An acceptor in a spherical valence band under uniaxial strain

The Luttinger parameters are γ₁ = 1 and γ₂ = γ₃ = 0.4. With spin-3/2 matrices J, in effective atomic units, H = p² − 0.4(p·J)² − J_z² − 1/r. Enclose E, the lowest level with F_z = L_z + J_z = 5/2 and odd parity, in the 3D continuum.

Bounds are rounded outwards (lower ones down, upper ones up). Gaps and percentages come from the printed numbers.

The bands' inverse masses are 0.2 and 1.8. At p = 0 the states J_z = 3/2, 1/2, −1/2, −3/2 have energies −2.25, −0.25, −0.25 and −2.25, so the lowest edge is E₀ = −2.25. The kinetic energy is ½p·Gp for a 12×12 matrix G, whose symmetric choice has eigenvalues −0.6 (×4), 1.4 (×6) and 3 (×2). The momenta commute, so 0.8iε_abc J_c can be added to G_ab for free, which makes them 0.2 (×10) and 5 (×2).

The kinetic energy is at least 0.1p², and the sector's lowest Coulomb level has n = 2, so E ≥ −1/(2·0.2·2²) − 2.25 ≥ −2.8750. From above, the trial function r e^(−λr) with nℓ, m, spin = 2p, 1, 3/2 has ⟨H⟩ = 0.58λ² − 0.5λ − 2.25, and λ = 0.43 gives E ≤ −2.3577.

To prove E ≥ ε, show that H − ε has no negative eigenvalue. For a share t of the kinetic energy, write H − ε = [t(p² + λ²)/2 − 1/r] + W. The bracket is diagonal in the Sturmians, which are Coulomb functions with the common exponent λ and ⟨1/r⟩ = 1. Its entries are tλn − 1, with n = radial nodes + ℓ + 1, so only the first few are negative. W is a sum of squares ‖Xψ‖². Projecting each Xψ on a few Sturmians can only lower it, and leaves a finite matrix (Bazley–Fox).

Take t = 0.19, λ = 1.95 and ε = −2.6113, so that W = ½p·(G − 0.19)p + diag(0.0000625, 2.0000625, 2.0000625, 0.0000625). Drop the last term, which is positive. Let c₁ to c₆ be ψ's coefficients on (nℓ, m, spin) = (2p, 1, 3/2), (3p, 1, 3/2), (4p, 1, 3/2), (4f, 3, −1/2), (4f, 2, 1/2), (4f, 1, 3/2). The bracket is nonnegative on all others, and on these it gives
  −0.259c₁² + 0.1115c₂² + 0.482c₃² + 0.482c₄² + 0.482c₅² + 0.482c₆².
Projected on n ≤ 3, the term in p·(G − t)p adds
  1.577(c₁ + 0.002060c₂ − 0.3149c₃ + (45√3/91)c₄ − (45√2/91)c₅ + (9√15/91)c₆)²
  + 0.009743(c₂ + (√10/5)c₃ − (16√3/97)c₄ + (16√2/97)c₅ − 0.1278c₆)²
  + 0.004875(c₃)²
  + 0.02669(c₄ − 0.3690c₅ + 0.2021c₆)²
  + 0.01903(c₅ − 0.1268c₆)²
  + 0.01564(c₆)².
The sum has the diagonal 1.32, 0.121, 0.647, 1.67, 1.28, 0.731. Eliminating c₆ down to c₁ gives the pivots 0.731, 1.03, 0.881, 0.520, 0.121, 0.030. With no negative pivots, E ≥ −2.6113.

Now every square is projected on n ≤ N + 1 and ℓ ≤ max ℓ + 1. The upper bound is Rayleigh–Ritz's on n ≤ N, with its own λ, and both are checked in interval arithmetic.
N | max ℓ | functions | λ | t | lower | upper | gap/binding | seconds, given λ
2 | 1 | 1 | 1.9 | 0.19 | −2.61 | −2.357 | 1.9 | 0.2
3 | 2 | 2 | 1.5 | 0.198 | −2.49 | −2.357 | 1.0 | 0.2
4 | 3 | 6 | 1.4 | 0.18 | −2.427 | −2.3733 | 0.40 | 0.2
6 | 5 | 18 | 1.2 | 0.19 | −2.3878 | −2.3804 | 0.056 | 0.2
8 | 6 | 34 | 1.2 | 0.18 | −2.38375 | −2.3816 | 0.016 | 0.2
11 | 7 | 74 | 1.2 | 0.18 | −2.38305 | −2.38270 | 0.0026 | 0.2
15 | 8 | 122 | 1.2 | 0.18 | −2.382892 | −2.38274 | 0.0011 | 0.3
21 | 9 | 242 | 1.2 | 0.18 | −2.382860 | −2.382834 | 2.0e-4 | 0.5
29 | 11 | 442 | 1.2 | 0.18 | −2.3828464 | −2.3828439 | 1.9e-5 | 1
37 | 13 | 698 | 2.5 | 0.042 | −2.38284511 | −2.38284488 | 1.7e-6 | 3
The binding energy obeys 0.13284488 ≤ E₀ − E ≤ 0.13284511, and relative gaps use its lower end. The earlier lower bounds fall short of the best upper one by 370% (heaviest mass) and 172% (the worked projection).

Keeping only the lowest angular momenta, at N = 21 and the same λ, with t searched afresh:
max ℓ | its weight in ψ at N = 37 (uncertified) | lower | upper
1 | 0.8286 | none found | −2.357
3 | 0.1491 | −2.414 | −2.3776
5 | 0.0198 | −2.3849 | −2.38204
7 | 0.0022 | −2.38301 | −2.382748

The best Ritz function's moments (uncertified), with the first trial's in brackets, are ⟨1/r⟩ ≈ 0.297 (0.215), ⟨r⟩ ≈ 4.47 (5.81), ⟨p²⟩ ≈ 0.487 (0.185), ⟨J_z⟩ ≈ 1.49 (1.50) and ⟨J_z²⟩ ≈ 2.23 (2.25).

Varying the coefficient of J_z²:
coefficient of J_z² | E₀ | binding at least | at most
0 | 0 | 0.32864 | 0.32866
−0.5 | −1.125 | 0.15135 | 0.15136
−1 | −2.25 | 0.13284 | 0.13285
−2 | −4.5 | 0.12561 | 0.12562
−4 | −9 | 0.12250 | 0.12252

The sector's lowest level of H + gJ_z² is concave in g, and its slope is the mean ⟨J_z²⟩. So the chords between lower bounds at ±g and E ≤ −2.38284488 enclose that mean.
g | lower at g | lower at −g | mean ≥ | ≤
0.3 | −1.71517526 | −3.05433231 | 2.225 | 2.239
0.03 | −2.31583928 | −2.44988479 | 2.2335 | 2.2347
0.003 | −2.37614295 | −2.38954761 | 2.23397 | 2.23425